Closed-form bounds for a C₂₀H₁₄ hydrocarbon with four hexagons in the Hubbard model

The molecule is C₂₀H₁₄, with the SMILES C=Cc1ccc2c(ccc3cc4ccccc4cc32)c1. Its 20 carbons, numbered in that order, have one π orbital each, and the 23 bonds are 1–2–…–19, 3–20, 6–19, 7–20, 10–19 and 12–17. The Hamiltonian is H = −t Σ hᵢⱼ + U Σ nᵢ↑nᵢ↓, where hᵢⱼ = Σσ (c†ᵢσ cⱼσ + h.c.) hops along a bond. Here t = 1 and U = 1, so energies are in units of t.

We bracket E₀, the lowest energy of this finite lattice model with 20 π electrons, from the bond graph and its spectrum. Working figures are rounded, while bounds come from interval arithmetic.

Bounds are rounded outwards (lower ones down, upper ones up), and working figures to the nearest. Gaps and percentages come from the printed bounds.

The graph is bipartite, with the 10 atoms 1, 3, 5, 7, 9, 11, 13, 15, 17 and 19 on one sublattice and 10 on the other, so by Lieb's theorem the ground state has spin 0. Its adjacency matrix A has no zero eigenvalues, and the eigenvalues are ±x, where y = x² solves y¹⁰ − 23y⁹ + 220y⁸ − … + 49 = 0. So x = 2.4936, 2.2128, 1.8767, 1.4927, 1.4674, 1.2179, 1.0978, 0.8514, 0.6085 and 0.4456. Dropping the repulsion gives E₀ ≥ −2Σx ≥ −27.529.

At half filling the repulsion equals 0.5Σ(nᵢ − 1)². Shared equally among each atom's bonds, it leaves 23 dimers, whose lowest states are singlets at w/2 − √(w²/4 + 4), with w the mean of 1/degree over the two ends.

degrees | bonds | w | energy ≥
1 and 2 | 1 | 3/4 | −1.6599
2 and 2 | 5 | 1/2 | −1.7656
2 and 3 | 13 | 5/12 | −1.8025
3 and 3 | 4 | 1/3 | −1.8403

These add up to −41.2816, worse than dropping the repulsion. Give each atom all of its repulsion and half of each hop. Its d neighbours act as one orbital with hopping √d/2, so that star's lowest energy is 0.25 − √(0.0625 + d). With one of degree 1, 12 of degree 2 and seven of degree 3, E₀ ≥ −0.7808 − 12×1.1862 − 7×1.5000 = −25.5152.

Langer and Mattis's bound splits H − 5 by spin, into two copies of Tσ + 0.25Σsᵢ(nᵢσ − ½), where Tσ is one spin's hopping and sᵢ = 2nᵢ,−σ − 1 = ±1 is conserved. With s the diagonal matrix of those signs, each is at least −½tr√(A² + 0.0625 − 0.25(As + sA)). Changing sign on one sublattice reverses only the last term, so by concavity it can be dropped:
E₀ ≥ 5 − tr√(A² + 0.0625) ≈ 5 − 2(2.5061 + 2.2269 + 1.8933 + 1.5135 + 1.4885 + 1.2433 + 1.1259 + 0.8873 + 0.6579 + 0.5109) = −23.1072, and the certified bound is E₀ ≥ −23.108.

From above, the free determinant has double occupancy 1/4 on each atom, so E₀ ≤ 5 − 2Σx ≤ −22.528.

The free determinant Φ can also be mixed with Σ(nᵢ↑ − ½)(nᵢ↓ − ½)Φ. Φ's bond orders pᵢⱼ = (sign A)ᵢⱼ run from 0.409 on 2–3 to 0.909 on 1–2. Before rounding, they have Σp⁴ = 3.753 over all pairs and Σp³ = 5.486 over bonds. By Wick's theorem the new state has norm² v = (20 + 2×3.753)/16 = 1.719, and lies (27.529 + 2×5.486)/(4v) = 5.599 above Φ. This two-state mixture has about −22.529 + 2.7995 − √(2.7995² + v), and gives E₀ ≤ −22.820.

With the two-state mixture, −23.108 ≤ E₀ ≤ −22.820, a gap of 1.3% of that state's binding energy from separate atoms. Redoing the closed-form constructions at other U gives:

U | E₀ ≥ | ≤ free determinant | ≤ two-state mixture | gap to the best of these
0.25 | −26.316 | −26.278 | −26.297 | 0.072%
0.5 | −25.177 | −25.028 | −25.104 | 0.29%
2 | −19.692 | −17.528 | −18.564 | 6.1%
3 | −17.025 | −12.528 | −14.557 | 17%
4 | −14.907 | −7.528 | −10.674 | 40%